Using the spin of an open shell in a 2-RDM bound: 8 electrons in 6 orbitals of the triplet [N]N=O

The triplet N₂O (SMILES [N]N=O, with its heavy atoms numbered from the left). It lies in the xy plane. Bond lengths in Å: N1–N2 1.20; N2–O 1.23. We keep 8 electrons in 6 localized ROHF/def2-SVP orbitals of the triplet, and freeze the other 14. Filled in the mean field: 1 = sp(N1), 2 = pz(O), 3 = πz(N1–N2). Half filled: 4 = π*(N2–O), 5 = p(N1). Empty: 6 = πz*(N1–N2).

H = Σ h_pq E_pq + ½ Σ (pq|rs)(E_pq E_rs − δ_qr E_ps), where E_pq = a_p†a_q + b_p†b_q, and a and b annihilate up and down electrons. Our bounds are for this finite model, defined by these rounded integrals, with h_pq = h_qp, (pq|rs) = (qp|rs) = (rs|pq) and all others zero. Repulsion integrals under 3 were replaced by their mean field. All energies are in millihartree.
h11 = −3673, h22 = −3385, h33 = −3496, h44 = −3332, h55 = −3457, h66 = −3192, h14 = −33, h15 = −18, h23 = −61, h26 = 45, h36 = −164, h45 = −93
(11|11) = 753, (11|22) = 230, (11|33) = 481, (11|44) = 238, (11|55) = 608, (11|66) = 485, (22|22) = 748, (22|33) = 316, (22|44) = 659, (22|55) = 285, (22|66) = 368, (33|33) = 554, (33|44) = 328, (33|55) = 499, (33|66) = 545, (44|44) = 714, (44|55) = 300, (44|66) = 374, (55|55) = 628, (55|66) = 495, (66|66) = 567
(12|12) = 4, (13|13) = 47, (14|14) = 5, (15|15) = 97, (16|16) = 59, (23|23) = 13, (24|24) = 33, (25|25) = 4, (26|26) = 53, (34|34) = 4, (35|35) = 19, (36|36) = 167, (45|45) = 10, (46|46) = 8, (56|56) = 20
(11|14) = −30, (11|23) = −40, (11|26) = −66, (11|36) = 162, (11|45) = 14, (22|14) = 27, (22|15) = 12, (22|23) = 18, (22|26) = 117, (22|36) = −67, (22|45) = 16, (33|14) = −4, (33|15) = −4, (33|26) = −62, (33|45) = −5, (44|14) = 29, (44|15) = 11, (44|23) = 16, (44|26) = 92, (44|36) = −70, (44|45) = 14, (55|14) = −12, (55|15) = −10, (55|23) = −26, (55|26) = −54, (55|36) = 100, (55|45) = 10, (66|23) = 5, (66|26) = −51, (66|36) = −20, (66|45) = −8
(12|13) = −13, (12|16) = −14, (13|16) = 51, (14|15) = 5, (14|23) = 3, (14|26) = 8, (14|36) = −11, (15|26) = 3, (15|45) = 3, (16|46) = 3, (16|56) = −3, (23|36) = −42, (23|45) = −4, (24|46) = 9, (25|35) = −3, (25|56) = −4, (26|36) = −11, (26|45) = 7, (34|46) = −3, (34|56) = 4, (35|46) = 4, (35|56) = 12, (36|45) = 19, (46|56) = −4

How cheaply can we narrow the window on the energy E of the lowest triplet, and how much comes from its spin alone? The variational 2-RDM (two-electron reduced density matrix) lower bound, or bootstrap, is a semidefinite program. Its unknowns are the one- and two-body moments (expectation values), and it minimizes ⟨H⟩ under conditions that the true state meets. The moments that it finds, the minimizer, need not be those of any state. They can be taken real, and averaged over spin rotations and the changes of orbitals' signs that leave H unchanged. For an open shell, averaging over rotations makes the program smaller but the bound weaker. We start with the sum rules ⟨N⟩ = 8, ⟨E_pq N⟩ = 8⟨E_pq⟩ and ⟨S²⟩ = 2, and with ⟨O†O⟩ ≥ 0 for every O that removes two electrons (the P condition), adds two (Q) or moves one (G). Our plan from the start is to take the state with Sz = S in place of the average over rotations. In the first step we compare that with some cheap conditions, and then we set a target for the gap. At each later step we try further conditions, going on to larger ones, up to a limit, if none gains much. We shortlist them by their results, and from that list keep the cheapest that meets the target, or else the cheapest that gains at least half as much as the best.

For orbital 1, say, α1 = a1†a1, β1 = b1†b1, α1′ = 1 − α1, n1 = E11, q1 = n1 − 1, S1 is its spin, and z1 and s1 project on zero and single occupation. A configuration lists the number of electrons in each orbital. The upper bound comes from a truncated configuration-interaction (CI) trial state, here CI in the configurations 222110, 220112, 221111, 211112, 212111, 022112, 202112, 112211, 121211, 221201, 122210 and 212201, at −16540.419. Its main configurations, with their weights rounded down, are 222110 94.8%, 220112 3.8%, 221111 0.47%, 211112 0.27%, 212111 0.12%, 022112 0.12%. We build several such states with the help of full CI, which is affordable here, and pick one with a small error. Full CI also guides the search, by showing how much is left to gain. Numbers are computed in floating point unless they are called proved. Proved bounds are rounded outwards. Unproved energies and gains can be off by 1 in their last digit, as we round them so that they add up. Working uses the printed numbers, an expectation value given without working uses the unrounded moments, and a 0 may be a small number rounded.

Step 1. P, Q and G give −16550.439, which leaves a gap of 10.020. We show a few of the moments, rounded, in units of 10⁻⁴. We mostly pick ones that differ a lot from the trial state's, or that a test below depends on.
moment | meaning | trial state | minimizer
q4 | excess electrons in π*(N2–O) | 12 | 916
s4 | π*(N2–O) singly occupied | 9988 | 9065
z3 | πz(N1–N2) empty | 389 | 520
S3·S4 | spin correlation of πz(N1–N2) and π*(N2–O) | 8 | 189
S3·S5 | spin correlation of πz(N1–N2) and p(N1) | −5 | 208
S5·S6 | spin correlation of p(N1) and πz*(N1–N2) | −26 | 172
E62 | an electron from pz(O) to πz*(N1–N2) | 115 | −432
Against the trial state, the minimizer changes the terms of H that move no electrons by +35.21. Among the others, it saves most on moving an electron from pz(O) to πz*(N1–N2) (−14.46), then an electron from pz(O) to πz(N1–N2) (−6.66), then an electron from πz(N1–N2) to πz*(N1–N2) (−5.87).

In this step we search separately for inequalities that involve the total spin, and reserve up to two numbered tests for them, even if other kinds of test promise more. To find the other numbered tests, we scan thousands of simple inequalities at the minimizer, and pick a few that it breaks, favouring short ones with a large estimated gain.

(1) While πz(N1–N2) holds one electron, the other orbitals have spin ½ or 3/2, to make 1 in all. Then S3·S = ½(S² + S3² − (S − S3)²) is 1 or −½. So S3·S ≤ s3.
⟨S3·S⟩ = ⟨¾ s3 + S1·S3 + S2·S3 + S3·S4 + S3·S5 + S3·S6⟩ = ¾(225) + 1 + (−21) + 189 + 208 + (−20) ≈ 526
⟨s3 − S3·S⟩ = 225 − 526 = −301, which is impossible. The trial state gives 31.

(2) Let T = S4 + S5, the spin of π*(N2–O) and p(N1), and R = S − T. They must couple to spin 1, so T·S = ½(S² + T² − R²) is 0 if T² = 0, and otherwise has these ranges: T² = ¾, −½ to 1; T² = 2, −1 to 2. So 2 + 4 T² − 5 T·S ≥ 0.
⟨T²⟩ = ⟨¾ s4 + ¾ s5 + 2 S4·S5⟩ = ¾(9065) + ¾(9714) + 2(1890) ≈ 17864
⟨T·R⟩ = ⟨S1·S4 + S2·S4 + S3·S4 + S4·S6 + S1·S5 + S2·S5 + S3·S5 + S5·S6⟩ = −1 + 7 + 189 + 171 + 2 + 138 + 208 + 172 = 886
With T·S = T² + T·R, ⟨2 + 4 T² − 5 T·S⟩ = ⟨2 − T² − 5 T·R⟩ = 20000 − 17864 − 5(886) = −2294, which is impossible. The trial state gives 149.

(3) The spin of p(N1) can couple to πz(N1–N2) only while that holds one electron, and S3·S5 is −¾ in a singlet and ¼ in a triplet. So S3·S5 ≤ ¼ s3.
⟨¼ s3 − S3·S5⟩ = ¼(225) − 208 ≈ −152, which is impossible. The trial state gives 25.3.

Erdahl's T1 condition is ⟨O†O + OO†⟩ ≥ 0 for any sum O of products of three annihilators. The three-body terms cancel. T2 is like T1, but for products of a creator followed by two annihilators. Three sets in braces give the orbitals for each of O's three factors. Doublet or quartet limits O to that spin. We can ask that a few orbitals have a positive reduced density matrix, with only the electron numbers and spins that the other orbitals can complete. Its higher moments are new unknowns, shared with any other condition on those orbitals.
A condition's cost is its number of Lagrange multipliers: one for an equation or inequality, and r(r + 1)/2 for each spin block with r rows, which makes 2034 for P, Q and G. Its least eigenvalue is that of its matrix at the current minimizer, in the moments' units, with a row for each distinct product of operators. Its gain is the rise in the bound when we add it and solve again. A density matrix has a row for each allowed state. Higher moments are chosen to make the least eigenvalue as large as possible, even where kept conditions share them.
Instead of averaging over rotations, we can take the member |ψ⟩ of the multiplet with Sz = S. Its up and down moments are then separate unknowns, the sum rules say that N↑ − 5, N↓ − 3 and S₊ = Σ a_p†b_p annihilate it, and each block has one change in Sz instead of one spin.
To search for good orbitals for a type of condition, we estimate the gains of many choices, solve with up to three of the most promising, and list the best. Other candidates may just take the orbitals of a numbered test. In all we solve with 10 conditions, and list 9.
condition | cost | least eigenvalue | gain
(2) alone | 1 | – | 2.566
(1) for every choice of orbitals | 6 | – | 1.566
density matrix of {3,5} | 14 | −76 | 0.728
(2) for every choice of orbitals | 15 | – | 2.566
T2 on {3,6}†{5}{2,3,6} | 99 | −292 | 2.264
quartet T2 on {1,3,6}†{1,3,6}{2,3,6} | 171 | −83 | 0.625
T1 on {3,6}{2,3,6}{2,4,5} | 281 | −279 | 4.444
density matrix of {3,4,5,6} | 426 | −28 | 5.999
P, Q and G for Sz = S | 5772 | – | 9.182
Taking Sz = S gains most in this table, but we put a low cap on the others' cost. Adding all of T1 instead would gain 5.922 at a cost of 2695. As planned, we take Sz = S from now on, and the gap falls to 0.838. We set a target of 0.2.

Step 2. The unit is now 10⁻⁵.
moment | meaning | trial state | minimizer
s4 | π*(N2–O) singly occupied | 99882 | 98896
z1 | sp(N1) empty | 120 | 138
α2 − β2 | spin density of pz(O) | 149 | 810
α4 − β4 | spin density of π*(N2–O) | 99619 | 98587
S4·S5 | spin correlation of π*(N2–O) and p(N1) | 24509 | 24192

(4) This tests a diagonal element of T2 on sp(N1) and π*(N2–O), with u = a1†b1b4, writing (u,v) for ⟨u†v + vu†⟩.
(u,u) = ⟨α1′β1β4 + α1β1′β4′⟩ = ⟨β1′ − α1′β1′ + α1′β4 − β1′β4⟩ = 364 − 138 + 8 − 273 = −39, which is impossible. The trial state gives 0.

(5) X = α1′ + β4 + β5 − β1′ takes integer values, so X(X − 1) ≥ 0.
⟨½X(X − 1)⟩ = ⟨β1′ − α1′β1′ + α1′β4 − β1′β4 + α1′β5 − β1′β5 + β4β5⟩ = 364 − 138 + 8 − 273 + 50 − 179 + 61 = −107, which is impossible. The trial state gives 0.

(6) An orbital that is empty or doubly occupied acts as a spin ½ (Anderson's pseudospin), which adding a pair flips. W = ¼[(n1 − 1)(n2 − 1) + (E12² + E21²)] is a product of the pseudospins of sp(N1) and pz(O). It is ¼ or −¾ if neither is singly occupied, and otherwise 0. So W ≤ ¼(1 − s2).
⟨¼(1 − s2) − W⟩ = ⟨¼ α1′ + ¼ β1′ − ¼ α1′α2′ − ¼ β1′α2′ − ¼ α1′β2′ − ¼ β1′β2′ + ½ α2′β2′ − a2†b2†b1a1⟩ = ¼(143) + ¼(364) − ¼(0) − ¼(93) − ¼(52) − ¼(219) + ½(190) − 149 = −18.25, which is impossible. The trial state gives 8.8. Mixing in 18.25/27.05 ≈ 67% of the trial state would repair it, so alone it can close at most that much of the gap.

Spin-resolved P, Q and G count only the part of O|ψ⟩ whose spin equals its Sz = M ≥ 0. With O′ = [S₊, O] and O″ = [S₊, O′], its squared norm is ⟨O†O⟩ − ⟨O′†O′⟩/(2M + 2) + ⟨O″†O″⟩/(2(2M + 2)(2M + 3)).
We solve with 15 conditions, and list 12. From a long list like this one we also drop some at random, but never the best of all.
condition | cost | least eigenvalue | gain
(4) alone | 1 | – | 0.012
(5) alone | 1 | – | 0.017
(6) alone | 1 | – | 0.016
T2 on {1}†{1}{4} | 14 | −39 | 0.012
(6) for every choice of orbitals | 30 | – | 0.016
(5) for every choice of orbitals | 60 | – | 0.017
density matrix of {2,3,4} | 116 | – | 0.160
density matrices of {1,2,4}, {1,4,5} and {2,3,4} | 348 | – | 0.279
T2 on {2,3,6}†{4}{2,3} | 384 | −101 | 0.041
spin-resolved Q | 906 | −36 | 0.016
spin-resolved P | 906 | 0 | 0.000
spin-resolved G | 3960 | −23 | 0.062
We keep the density matrix of {2,3,4}, and the gap falls to 0.678.

Step 3. The unit is now 10⁻⁴.
moment | meaning | trial state | minimizer
q4 | excess electrons in π*(N2–O) | 12 | 99
s4 | π*(N2–O) singly occupied | 9988 | 9901
α2 − β2 | spin density of pz(O) | 15 | 75
α4 − β4 | spin density of π*(N2–O) | 9962 | 9868
E62 | an electron from pz(O) to πz*(N1–N2) | 115 | 65

(7) X = α1′ + β2′ + β3′ + α4 + α5 − β6 − 2 takes integer values, so X(X − 1) ≥ 0.
⟨½X(X − 1)⟩ = ⟨3 − 2 α1′ − 2 β2′ − 2 β3′ − 2 α4 − 2 α5 + 3 β6 + α1′β2′ + α1′β3′ + α1′α4 + α1′α5 − α1′β6 + β2′β3′ + β2′α4 + β2′α5 − β2′β6 + β3′α4 + β3′α5 − β3′β6 + α4α5 − α4β6 − α5β6⟩ = 30000 − 2(15) − 2(115) − 2(479) − 2(9983) − 2(9952) + 3(455) + 7 + 0 + 15 + 15 − 14 + 9 + 107 + 104 − 51 + 470 + 442 − 415 + 9935 − 455 − 455 = −9, which is impossible. The trial state gives 0.

T2′ extends T2 by letting each of its two squares add its own single annihilators, on any of the same orbitals, to O. Braces limit O to some orbitals. A triangle inequality says that the probabilities of an occupation pattern on three spin orbitals and of its opposite have a nonnegative sum.
We solve with 14 conditions, and list 10.
condition | cost | least eigenvalue | gain
(7) alone | 1 | – | 0.024
T2 on {1}†{1}{1,4,5} | 62 | −2.0 | 0.005
T1 on {1,4,5} | 92 | −3.3 | 0.007
density matrix of {1,5,6} | 116 | – | 0.121
T2′ on {1}†{1,4}{1,5} | 284 | −2.0 | 0.005
density matrices of {1,2,4}, {1,4,5} and {2,3,4} | 348 | – | 0.119
all triangle inequalities | 880 | −1.9 | 0.004
spin-resolved Q | 906 | −2.1 | 0.013
spin-resolved P | 906 | 0 | 0.000
spin-resolved G | 3960 | −2.5 | 0.058
We keep the density matrix of {1,5,6}, and the gap falls to 0.557.

Step 4.
moment | meaning | trial state | minimizer
q4 | excess electrons in π*(N2–O) | 12 | 89
s4 | π*(N2–O) singly occupied | 9988 | 9910
α2 − β2 | spin density of pz(O) | 15 | 70
α4 − β4 | spin density of π*(N2–O) | 9962 | 9877
E62 | an electron from pz(O) to πz*(N1–N2) | 115 | 62
Against the trial state, the minimizer changes the terms of H that move no electrons by +2.43. Among the others, it saves most on moving an electron from pz(O) to πz*(N1–N2) (−1.02), then an electron from pz(O) to πz(N1–N2) (−0.55), then an electron from πz(N1–N2) to πz*(N1–N2) (−0.48).

We solve with 20 conditions, and list 12.
condition | cost | least eigenvalue | gain
T2 on {1}†{1}{4,5} | 48 | −2.6 | 0.002
density matrix of {1,2,4} | 116 | – | 0.032
density matrices of {1,2,4}, {1,4,5} and {2,3,4} | 348 | – | 0.061
density matrices of {1,2,4}, {1,4,5} and {2,3,6} | 348 | – | 0.109
T2′ on {1,3}†{4}{1,2} | 440 | −1.0 | 0.001
density matrices of {1,2,4}, {1,2,6}, {1,4,5} and {2,3,6} | 464 | – | 0.128
T1 on {2,3,4,6} | 620 | −7.8 | 0.083
T2 on {2,3,6}†{4}{2,3,6} | 846 | −6.1 | 0.041
spin-resolved P | 906 | 0 | 0.000
spin-resolved Q | 906 | −2.2 | 0.014
T1 on {1,2,3,4,6} | 2660 | −9.7 | 0.177
spin-resolved G | 3960 | −2.6 | 0.058
We keep the density matrices of {1,2,4}, {1,4,5} and {2,3,6}, and the gap falls to 0.448.

Step 5.
moment | meaning | trial state | minimizer
q4 | excess electrons in π*(N2–O) | 12 | 60
s4 | π*(N2–O) singly occupied | 9988 | 9940
α2 − β2 | spin density of pz(O) | 15 | 51
α4 − β4 | spin density of π*(N2–O) | 9962 | 9908
E62 | an electron from pz(O) to πz*(N1–N2) | 115 | 68

We solve with 9 conditions, and list 8.
condition | cost | least eigenvalue | gain
density matrices of {1,2,3}, {1,2,5}, {1,2,6} and {1,3,4} | 464 | – | 0.019
T2 on {2,3,6}†{4}{2,3,6} | 846 | −3.7 | 0.037
all triangle inequalities | 880 | 0.51 | 0.000
spin-resolved Q | 906 | −1.9 | 0.015
spin-resolved P | 906 | 0 | 0.000
T1 on {1,2,3,4,6} | 2660 | −7.4 | 0.121
T1 on {2,3,4,5,6} | 2660 | −7.8 | 0.133
spin-resolved G | 3960 | −1.8 | 0.040
We keep T1 on {2,3,4,5,6}, and the gap falls to 0.315.

Step 6. The unit is now 10⁻⁵.
moment | meaning | trial state | minimizer
q4 | excess electrons in π*(N2–O) | 118 | 422
s4 | π*(N2–O) singly occupied | 99882 | 99574
α2 − β2 | spin density of pz(O) | 149 | 400
α4 − β4 | spin density of π*(N2–O) | 99619 | 99176
E62 | an electron from pz(O) to πz*(N1–N2) | 1155 | 816

We solve with 12 conditions, and list 10.
condition | cost | least eigenvalue | gain
density matrices of {1,2,3}, {1,2,5}, {1,2,6} and {1,3,4} | 464 | – | 0.010
spin-resolved P | 906 | 0 | 0.000
spin-resolved Q | 906 | −17 | 0.016
T2′ on {1,2,3} | 1896 | 0.81 | 0.000
T2 on {1,2,3}†{1,4}{1,2,3} | 2592 | −8.9 | 0.002
T1 on {1,2,3,4,6} | 2660 | −20 | 0.025
spin-resolved G | 3960 | −11 | 0.014
T2 on {1,2,3,6}†{2,4,6}{2,3,4,6} | 7740 | −22 | 0.035
all of T1 | 8610 | −29 | 0.068
T2 on {1,2,3,6}†{2,3,6}{1,2,3,4,6} | 15852 | −35 | 0.073
We keep all of T1, and the gap falls to 0.247.

We stop here, at our limit of six steps.

The bound falls short of the target. All three spin-resolved conditions, in place of our additions, would leave 0.764. Leaving out each addition in turn would lose 0.041, 0.014, 0.038, 0.000 and 0.068. For comparison, P, Q and G for Sz = S would leave 0.373 with all of T1 at a cost of 8610, or 0.129 with all of T2′ at a cost of 109632.

For the conditions that we kept, the Lagrange multipliers write H as a constant plus terms with nonnegative expectation values (a sum-of-squares certificate, too long to print). Rounding them and the trial state, checking in exact arithmetic and rounding the result outwards proves −16540.666 ≤ E ≤ −16540.418.
Evaluating the certificate in the trial state shows where the remaining gap is, rounded so as to add up: 0.040 in Q, 0.104 in G, 0.006 in the density matrix of {2,3,4}, 0.001 in the density matrix of {1,5,6}, 0.015 in the density matrices of {1,2,4}, {1,4,5} and {2,3,6} and 0.081 in all of T1. The other conditions have under 0.001 each. Full CI gives −16540.548, so 0.129 of the gap is the trial state's own error.